Which excitation classes a density-matrix bound needs: H₂CPPCH₂ with its H1–C1–P1–P2 dihedral at 100°, (6e, 6o)

The model geometry is planar C2h, with these bond lengths in Å: C1–P1, C2–P2 1.67; P1–P2 2.21; C1–H1, C2–H3 1.09; C1–H2, C2–H4 1.09. Angles: P2–P1–C1 99°, H1–C1–P1 119°, H2–C1–P1 125°. Dihedrals: C2–P2–P1–C1 180°, P2–P1–C1–H1 180°. From there the two halves turn rigidly about C1–P1, until the dihedral H1–C1–P1–P2 is 100°. H is the Coulomb Hamiltonian of 6 electrons in the 6 natural orbitals of a singlet CASSCF/6-31G solution, with 20 inner orbitals kept full. This finite model is defined by its integrals in double precision, and its lower bounds say nothing about the continuum.

Orbitals (main atomic weights):
1: σ(C1–P1, C1–H1); C1 2s 30%, H1 1s 28%, C1 2p 25%
2: σ(C1–P1, C1–H1); C1 2p 53%, P1 3p 28%
3: mixed; P1 3p 48%, C1 2p 45%
4: π*(C1–P1); C1 2p 51%, P1 3p 41%
5: σ*(C1–P1, C1–H1); P1 3p 32%, C1 2s 31%, H1 1s 14%
6: σ*(C1–P1, C1–H1); H1 1s 40%, C1 2p 40%

The determinant Φ with occupations |222000⟩ lies at −759.2298 hartree. E is H's lowest singlet eigenvalue, in millihartree (mEh) from there, and −E will be called the correlation energy. If operators are sorted by whether each index is filled or empty in Φ, which classes tighten the lower bound?

Energy bounds are rounded outwards (lower ones down, upper ones up). The gaps and percentages that follow come from the printed numbers.

⟨H⟩ is linear in the one- and two-electron density matrices (the moments), so its minimum under conditions that every state obeys is a lower bound, here certified in interval arithmetic. The minimizing moments are called the optimum. With annihilators a, occupations n = a†a and their total N, ⟨B†B⟩ ≥ 0 for any linear combination B of monomials aa (D), a†a† (Q) or a†a (G). For aaa (T1) or a†aa (T2), the three-electron terms cancel in ⟨B†B + BB†⟩ ≥ 0. The moments are spin-invariant, and obey the sum rules ⟨X(N − 6)⟩ = ⟨XS_z⟩ = 0 for X = 1 or a†a.

Full CI (175 singlet functions) gives a state Ψ with the leading weights |222000⟩ 0.822, |220200⟩ 0.149, |121110⟩ 0.0046, |112011⟩ 0.0035, |211101⟩ 0.0034, |211110⟩ 0.0029 and occupations 1.979, 1.976, 1.683, 0.318, 0.024, 0.021. Ψ proves E ≤ −96.8085 and is numerically exact, so a lower bound's gap to that is its own slack. DQG gives E ≥ −103.90 in 0.1 s, a gap of 7.0915 mEh, or 7.3% of the correlation energy.

Write o for an annihilator on the filled orbitals 1, 2 and 3, and v for one on the empty 4, 5 and 6. The column Φ has ⟨B†B⟩, or ⟨B†B + BB†⟩, in Φ for a monomial B on distinct spin orbitals. Moments are uncertified. Barring one class of monomials from the B of DQG gives:
class | monomials | Φ | E ≥ without it | factor on the gap
oo (D) | C(6,2) = 15 | 1 | −106.54 | ×1.37
ov (D) | 6×6 = 36 | 0 | −104.57 | ×1.09
vv (D) | C(6,2) = 15 | 0 | −106.61 | ×1.38
o†o† (Q) | C(6,2) = 15 | 0 | −107.57 | ×1.52
o†v† (Q) | 6×6 = 36 | 0 | −104.77 | ×1.12
v†v† (Q) | C(6,2) = 15 | 1 | −107.45 | ×1.50
o†o (G) | 6×6 = 36 | 0 | −121.4 | ×3.47
o†v (G) | 6×6 = 36 | 0 | −315 | ×30.8
v†o (G) | 6×6 = 36 | 1 | −314 | ×30.6
v†v (G) | 6×6 = 36 | 0 | −121.2 | ×3.44

Without vv, the optimum violates D, for example on orbitals 3 [mixed], 4 [π*(C1–P1)] and 6 [σ*(C1–P1, C1–H1)]. Take B₁ = a₃↓a₃↑, B₂ = a₄↓a₄↑ and B₃ = a₆↓a₆↑.
rounded mean of | Ψ | optimum
B₁†B₁ = n₃↑n₃↓ | 0.836 | 0.837
B₂†B₂ = n₄↑n₄↓ | 0.153 | 0.158
B₃†B₃ = n₆↑n₆↓ | 0.006 | 0.004
B₁†B₂ = a†₃↑a†₃↓a₄↓a₄↑ | −0.356 | −0.361
B₁†B₃ = a†₃↑a†₃↓a₆↓a₆↑ | −0.005 | −0.020
B₂†B₃ = a†₄↑a†₄↓a₆↓a₆↑ | 0.003 | −0.017
For B = B₁ + 2B₂ + 2B₃, the last column gives ⟨B†B⟩ = 0.837 + 4×0.158 + 4×0.004 − 4×0.361 − 4×0.020 − 8×0.017 = −0.175, against 0.052 in Ψ.

Without o†o†, the optimum violates Q, for example on orbitals 1 [σ(C1–P1, C1–H1)], 3 [mixed] and 4 [π*(C1–P1)]. Take B₁ = a†₄↑a†₄↓, B₂ = a†₃↑a†₃↓ and B₃ = a†₁↑a†₁↓.
rounded mean of | Ψ | optimum
B₁†B₁ = (1−n₄↑)(1−n₄↓) = 1 − n₄↑ − n₄↓ + n₄↑n₄↓ | 0.835 | 0.832
B₂†B₂ = (1−n₃↑)(1−n₃↓) = 1 − n₃↑ − n₃↓ + n₃↑n₃↓ | 0.153 | 0.162
B₃†B₃ = (1−n₁↑)(1−n₁↓) = 1 − n₁↑ − n₁↓ + n₁↑n₁↓ | 0.005 | 0.005
B₁†B₂ = a₄↓a₄↑a†₃↑a†₃↓ = a†₃↑a†₃↓a₄↓a₄↑ | −0.356 | −0.364
B₁†B₃ = a₄↓a₄↑a†₁↑a†₁↓ = a†₁↑a†₁↓a₄↓a₄↑ | −0.016 | −0.064
B₂†B₃ = a₃↓a₃↑a†₁↑a†₁↓ = a†₁↑a†₁↓a₃↓a₃↑ | 0.007 | −0.006
For B = B₁ + 2B₂ + 2B₃, the last column gives ⟨B†B⟩ = 0.832 + 4×0.162 + 4×0.005 − 4×0.364 − 4×0.064 − 8×0.006 = −0.260, against 0.035 in Ψ.

Without o†v, the optimum violates G, for example on orbitals 2 [σ(C1–P1, C1–H1)], 3 [mixed], 4 [π*(C1–P1)] and 6 [σ*(C1–P1, C1–H1)]. Take B₁ = a†₄↑a₃↑, B₂ = a†₃↓a₄↓ and B₃ = a†₂↑a₆↑.
rounded mean of | Ψ | optimum
B₁†B₁ = n₃↑(1−n₄↑) = n₃↑ − n₃↑n₄↑ | 0.839 | 0.813
B₂†B₂ = (1−n₃↓)n₄↓ = n₄↓ − n₃↓n₄↓ | 0.156 | 0.187
B₃†B₃ = (1−n₂↑)n₆↑ = n₆↑ − n₂↑n₆↑ | 0.007 | 0.064
B₁†B₂ = a†₃↑a₄↑a†₃↓a₄↓ = a†₃↑a†₃↓a₄↓a₄↑ | −0.356 | −0.389
B₁†B₃ = a†₃↑a₄↑a†₂↑a₆↑ = −a†₂↑a†₃↑a₆↑a₄↑ | −0.011 | −0.193
B₂†B₃ = a†₄↓a₃↓a†₂↑a₆↑ = −a†₂↑a†₄↓a₆↑a₃↓ | 0.005 | −0.031
For B = B₁ + 2B₂ + 2B₃, the last column gives ⟨B†B⟩ = 0.813 + 4×0.187 + 4×0.064 − 4×0.389 − 4×0.193 − 8×0.031 = −0.759, against 0.063 in Ψ.

Now add one three-index class to DQG. An eigenvalue is the least value of a condition's mean square over B with coefficients of norm 1, here at the DQG optimum (– if above −10⁻⁵).
class | monomials | Φ | eigenvalue | E ≥ | gap closed
ooo (T1) | C(6,3) = 20 | 1 | – | −103.90 | 0%
oov (T1) | C(6,2)×6 = 90 | 0 | −0.0039 | −100.89 | 42%
ovv (T1) | 6×C(6,2) = 90 | 0 | −0.0040 | −101.27 | 37%
vvv (T1) | C(6,3) = 20 | 1 | – | −103.90 | 0%
o†oo (T2) | 6×C(6,2) = 90 | 0 | −0.00081 | −103.83 | 1.0%
o†ov (T2) | 6×6×6 = 216 | 0 | −0.0051 | −101.48 | 34%
o†vv (T2) | 6×C(6,2) = 90 | 1 | – | −103.90 | 0%
v†oo (T2) | 6×C(6,2) = 90 | 1 | – | −103.90 | 0%
v†ov (T2) | 6×6×6 = 216 | 0 | −0.0052 | −101.34 | 36%
v†vv (T2) | 6×C(6,2) = 90 | 0 | −0.00070 | −103.82 | 1.1%

Within oov, the DQG optimum violates T1, for example on orbitals 1 [σ(C1–P1, C1–H1)], 3 [mixed] and 4 [π*(C1–P1)]. Take B₁ = a₄↑a₁↓a₁↑ and B₂ = a₄↑a₃↓a₃↑ (braces are anticommutators).
rounded mean of | Ψ | DQG
{B₁†, B₁} = n₁↑n₁↓n₄↑ + (1−n₁↑)(1−n₁↓)(1−n₄↑) = 1 − n₁↑ − n₁↓ − n₄↑ + n₁↑n₁↓ + n₁↑n₄↑ + n₁↓n₄↑ | 0.1575 | 0.1602
{B₂†, B₂} = n₃↑n₃↓n₄↑ + (1−n₃↑)(1−n₃↓)(1−n₄↑) | 0.0007 | 0.0001
{B₁†, B₂} = [n₄↑ + (1−n₄↑)]a†₁↑a†₁↓a₃↓a₃↑ = a†₁↑a†₁↓a₃↓a₃↑ | 0.0071 | 0.0139
In the last column the cross term's size exceeds the Cauchy–Schwarz limit √(0.1602×0.0001) = 0.0040. For B = B₁ − 8B₂, ⟨B†B + BB†⟩ = 0.1602 + 64×0.0001 − 16×0.0139 = −0.0558, against 0.0887 in Ψ. Alone, this 2×2 block gives E ≥ −103.85, closing 0.7% of the gap.

Two classes in the same B also bring their cross terms. The best six of the 21 pairs within T1 or T2:
pair | their separate shares | E ≥ | gap closed
oov with ovv | 42% and 37% | −99.72 | 59%
o†vv with v†ov | 0% and 36% | −99.79 | 58%
ooo with ovv | 0% and 37% | −99.86 | 57%
o†ov with v†vv | 34% and 1.1% | −99.88 | 57%
o†oo with v†ov | 1.0% and 36% | −99.95 | 56%
oov with vvv | 42% and 0% | −99.95 | 56%

Across oov and ovv, the DQG optimum violates T1, for example on orbitals 3 [mixed], 4 [π*(C1–P1)] and 6 [σ*(C1–P1, C1–H1)]. Take B₁ = a₆↓a₄↑a₃↑ and B₂ = a₄↑a₃↓a₃↑.
rounded mean of | Ψ | DQG
{B₁†, B₁} = n₃↑n₄↑n₆↓ + (1−n₃↑)(1−n₄↑)(1−n₆↓) = 1 − n₃↑ − n₄↑ − n₆↓ + n₃↑n₄↑ + n₃↑n₆↓ + n₄↑n₆↓ | 0.00282 | 0.00069
{B₂†, B₂} = n₃↑n₃↓n₄↑ + (1−n₃↑)(1−n₃↓)(1−n₄↑) | 0.00072 | 0.00012
{B₁†, B₂} = −[n₃↑n₄↑ − (1−n₃↑)(1−n₄↑)]a†₆↓a₃↓ = (1 − n₃↑ − n₄↑)a†₆↓a₃↓ | −0.00013 | −0.00050
In the last column the cross term's size exceeds the Cauchy–Schwarz limit √(0.00069×0.00012) = 0.00029. For B = B₁ + 2B₂, ⟨B†B + BB†⟩ = 0.00069 + 4×0.00012 − 4×0.00050 = −0.00083, against 0.00518 in Ψ. Alone, this 2×2 block gains next to nothing.

Across o†vv and v†ov, the DQG optimum violates T2, for example on orbitals 1 [σ(C1–P1, C1–H1)], 3 [mixed], 4 [π*(C1–P1)] and 5 [σ*(C1–P1, C1–H1)]. Take B₁ = a†₁↓a₅↑a₄↑, B₂ = a†₅↓a₄↑a₁↑ and B₃ = a†₄↓a₄↑a₃↑.
rounded mean of | Ψ | DQG
{B₁†, B₁} = (1−n₁↓)n₄↑n₅↑ + n₁↓(1−n₄↑)(1−n₅↑) = n₁↓ − n₁↓n₄↑ − n₁↓n₅↑ + n₄↑n₅↑ | 0.8290 | 0.8284
{B₂†, B₂} = n₁↑n₄↑(1−n₅↓) + (1−n₁↑)(1−n₄↑)n₅↓ | 0.1554 | 0.1584
{B₃†, B₃} = n₃↑n₄↑(1−n₄↓) + (1−n₃↑)(1−n₄↑)n₄↓ | 0.0041 | 0.0023
{B₁†, B₂} = [n₄↑ + (1−n₄↑)]a†₅↑a†₅↓a₁↓a₁↑ = a†₅↑a†₅↓a₁↓a₁↑ | −0.0508 | −0.0571
{B₁†, B₃} = [n₄↑ + (1−n₄↑)]a†₄↓a†₅↑a₃↑a₁↓ = a†₄↓a†₅↑a₃↑a₁↓ | 0.0315 | 0.0408
{B₂†, B₃} = −[n₄↑ + (1−n₄↑)]a†₁↑a†₄↓a₅↓a₃↑ = −a†₁↑a†₄↓a₅↓a₃↑ | −0.0153 | −0.0198
For B = B₁ − 2B₂ − 16B₃, the last column gives ⟨B†B + BB†⟩ = 0.8284 + 4×0.1584 + 256×0.0023 + 4×0.0571 − 32×0.0408 − 64×0.0198 = −0.2936, against 0.7162 in Ψ. Alone, this 3×3 block gives E ≥ −103.85, closing 0.7% of the gap.

From the best pair, classes are added according to the eigenvalue that they expose at the last optimum.
added | eigenvalue | spin-adapted operators | E ≥ | gap over −E | DQG gap closed | seconds
oov, ovv | −0.0046 | 72 | −99.72 | 3.0% | 59% | 0.2
ooo | −0.0025 | 81 | −98.473 | 1.7% | 77% | 0.2
vvv | −0.00090 | 90 | −98.081 | 1.3% | 82% | 0.2
v†ov | −0.00060 | 171 | −97.979 | 1.2% | 83% | 0.2
o†vv | −0.00086 | 207 | −97.851 | 1.1% | 85% | 0.2
o†oo | −0.00050 | 243 | −97.656 | 0.88% | 88% | 0.3
v†vv | −0.00051 | 279 | −97.480 | 0.69% | 91% | 0.4
o†ov | −0.00033 | 360 | −97.223 | 0.43% | 94% | 0.8
v†oo | −0.00023 | 396 | −96.9675 | 0.16% | 98% | 1.1

With 18% of the operators, oov and ovv bring 60% of what all of T1 and T2 bring.